Lowest level of a hexomino with repulsive walls

A · ·
B C D
E F ·

In the union of these 6 unit squares, a particle has the energy ∫|∇ψ|² + ∮αψ², so that ∂ψ/∂n + αψ = 0 on the boundary. Here α = 3 on every wall. Bound the lowest eigenvalue λ, in the continuum. Then bound the probabilities of some well-occupied squares.

Bounds, including those on probabilities, are rounded outwards (lower ones down, upper ones up). Gaps and the probabilities' ranges come from the printed bounds.

A constant ψ gives λ ≤ (3×12)/6 = 6. Along a straight run of squares, the energy per unit probability is at least the lowest level of an interval with the same length and end coefficients.

direction | runs | length | α at the ends | level ≥
along x | A | 1 | 3, 3 | 3.906
along x | BCD | 3 | 3, 3 | 0.741
along x | EF | 2 | 3, 3 | 1.421
along y | ABE | 3 | 3, 3 | 0.741
along y | CF | 2 | 3, 3 | 1.421
along y | D | 1 | 3, 3 | 3.906

No square's two runs are cheaper than B's, so slicing gives λ ≥ 1.482.

From above, try a piecewise bilinear ψ with these corner values:

 1  0  ·  ·
 4  7  4  1
 6 18  7  0
 2  6  2  ·

Summed over A to F, ∫|∇ψ|² = (172 + 672 + 652 + 172 + 832 + 820)/6 = 1660/3 and ∫ψ² = (406 + 3072 + 3226 + 406 + 2704 + 2848)/36 = 6331/18. The integral of ψ² is 178 where α = 3. So λ ≤ 19572/6331 ≤ 3.092.

Hersch's method gives each shared edge its own number p, and adds p∫ψ² over that edge to the energy on one side and −p∫ψ² on the other, which changes nothing in total. Each square then separates into intervals with these Robin coefficients at their ends (α at walls), and λ is at least the lowest square's level. The table gives each interval's two coefficients and its ground state, with rounded constants and coordinates measured within the square, and adds up the exact levels, each rounded down.

square | x ends: ground state | y ends: ground state | level ≥
A | (3, 3): sin(1.98x + 0.58) | (−1.27, 3): sinh(1.17(1−y) + 0.41) | 3.906 − 1.360 = 2.546
B | (3, 0.08): sin(1.24x + 0.39) | (0.1, 1.27): cos(1.00y − 0.099) | 1.543 + 1.004 = 2.547
C | (−0.08, 1.27): cos(0.876x + 0.091) | (0.25, 3): sin(1.34(1−y) + 0.42) | 0.767 + 1.786 = 2.553
D | (−1.27, 3): sinh(1.17(1−x) + 0.41) | (3, 3): sin(1.98y + 0.58) | −1.360 + 3.906 = 2.546
E | (3, −0.08): sin(1.14x + 0.36) | (3, −0.1): sin(1.12y + 0.36) | 1.295 + 1.262 = 2.557
F | (0.08, 3): sin(1.24(1−x) + 0.39) | (3, −0.25): sin(1.00y + 0.32) | 1.543 + 1.007 = 2.550

Hence λ ≥ 2.546, set by A and D. Subdividing tightens this. Each row below uses the optimal p on its grid for the lower bound, and Rayleigh–Ritz with piecewise biquadratic functions for the upper one. Graded parts grow as 1:3:5:… from both ends.

parts per side | numbers p | functions | lower | upper | gap/upper | time
1 | 6 | 37 | 2.552 | 2.595 | 1.7% | 7 ms
2 equal | 36 | 121 | 2.569 | 2.587 | 0.70% | 10 ms
4 graded | 168 | 433 | 2.5807 | 2.5853 | 0.18% | 20 ms
8 graded | 720 | 1633 | 2.5838 | 2.5851 | 0.050% | 70 ms
16 graded | 2976 | 6337 | 2.58474 | 2.58506 | 0.012% | 0.3 s

Add a potential ±v where the ground state has probability P. As a trial state it gives λ(±v) ≤ λ ± vP, so with λ ≤ 2.58506, Hersch's lower bounds on λ(+v) and λ(−v) confine P.

place | v | λ(+v) ≥ | λ(−v) ≥ | proved range of P | best trial state
C | 0.1 | 2.61089 | 2.55761 | 25.8% to 27.5% | 26.6%
B | 0.1 | 2.60972 | 2.55875 | 24.6% to 26.4% | 25.5%
F | 0.1 | 2.60500 | 2.56355 | 19.9% to 21.6% | 20.7%
E | 0.1 | 2.60391 | 2.56463 | 18.8% to 20.5% | 19.6%